4 + 5 unequal charges on the sphere S³ with the logarithmic repulsion −ln r

9 classical particles lie on the unit sphere in ℝ⁴: 4 of kind A with charge q = 1 and 5 of kind B with charge q = 3. A pair at chord distance r has the energy qq′ times −ln r. Enclose the lowest total energy E₀.

Bounds are rounded outwards (lower ones down, upper ones up). Unless stated otherwise, gaps come from the printed bounds.

With t = x·y = 1 − r²/2, two unit charges have f(t) = −½ ln(2 − 2t). The zonal polynomials of S³ are P₁ = t, P₂ = (4t² − 1)/3, P₃ = 2t³ − t, P₄ = (16t⁴ − 12t² + 1)/5, … By the addition theorem, Σ_ij z_i z_j P_k(t_ij) ≥ 0 for any weights z.

First take z = q. Then any h = Σ c_k P_k ≤ f with c₁, c₂, … ≥ 0 gives E₀ ≥ [361c₀ − 49h(1)]/2, as Σq = 19 and Σq² = 49. That is the Delsarte–Yudin problem for M = 361/49 ≈ 7.367 equal particles. If their low multipoles vanished, a particle's partners would have Σ t^j = M⟨t^j⟩ − 1, with the uniform average ⟨t^j⟩, that is −1, 0.8418, −1, … The best h of degree m touches f at the nodes t of their Gauss or Radau rule, with weights w, and proves 24.5 Σ w f. The table uses the unrounded t and w.
m | t (w) | f(t) | lower bound
1 | −0.157 (6.37) | −0.4195 | −65.45
2 | −1 (0.84), −0.029 (5.53) | −0.6931, −0.3611 | −63.141

A single h touches f at the same t for all pairs, whatever their charges. Instead give pairs of the kinds a and b their own h_ab = c_ab + Σ G_k[a, b] P_k ≤ f. If the matrices G_k are positive semidefinite, each multipole term T_k = ½ Σ_ij q_i q_j G_k[a_i, a_j] P_k(t_ij) is nonnegative, and E is a constant plus Σ_pairs qq′(f − h_ab) + Σ T_k. A certificate of degree 3, checked in interval arithmetic, is
h_AA = −0.275 + 0.6026 P₁ + 0.2534 P₂ + 0.1055 P₃
h_AB = −0.29175 + 0.5402 P₁ + 0.1671 P₂ + 0.0283 P₃
h_BB = −0.31148 + 0.4843 P₁ + 0.1102 P₂ + 0.0076 P₃
The G_k pass an exact positivity test, with determinants 2.3×10⁻⁵, 2.3×10⁻⁶, 9.1×10⁻⁷. The constant is qq′c_ab for each pair, less ½q² Σ_k G_k[a, a] for each particle:
E₀ ≥ 6 × (−0.275) + 60 × (−0.29175) + 90 × (−0.31148) − 2 × 0.9615 − 22.5 × 0.6021 = −62.65845.

Semidefinite programs give the best certificates. The middle columns are the dual optimum's nearest shell with at least 0.05 partners, as t (partners), and are uncertified.
degree | A around A | A around B | B around B | lower bound | seconds
1 | 0.037 (3) | −0.083 (4) | −0.219 (4) | −65.26 | 0.08
2 | 0.303 (3) | 0.098 (3.13) | −0.155 (3.8) | −62.828 | 0.1
3 | 0.489 (1.31) | 0.118 (3.4) | −0.162 (3.67) | −62.655 | 0.2
4 | 0.445 (1.3) | 0.13 (3.37) | −0.161 (3.65) | −62.633 | 0.2
7 | 0.445 (1.3) | 0.13 (3.37) | −0.161 (3.65) | −62.633 | 0.3
14 | 0.445 (1.3) | 0.13 (3.37) | −0.161 (3.65) | −62.633 | 0.7

The best of 800 numerical descents has its nearest pairs in these ranges (up to four in a row).
pairs | t (partners) | energy of all such pairs
A around A | 0.5 (1.5), −0.12 (1.5) | −1.204
A around B | 0.25 (0.4), 0.14 to 0.13 (2.4), −0.48 (0.6), −1 (0.6) | −22.270
B around B | −0.12 to −0.15 (3.6), −0.87 (0.4) | −39.017
So −62.633 ≤ E₀ ≤ −62.491. Relative to the correlation energy (the 23.49 saved over random positions), the gap is 2.8% with a single h of degree 2, and with matrices 12% at degree 1, 1.4% at 2, 0.70% at 3, 0.60% at 4, 0.60% at 7 and 0.60% at 14.

From unrounded values, the last gap comes from f − h on AB pairs (34%), f − h on BB pairs (20%), T₃ (18%), T₄ (12%) and other terms, each no larger (16% in all). In the degree-14 certificate, the top eigenvectors of G₁, G₂, …, times the charges, weight a B 2.68, 1.93, 0.73, −0.49 times as much as an A, against the charge ratio 3.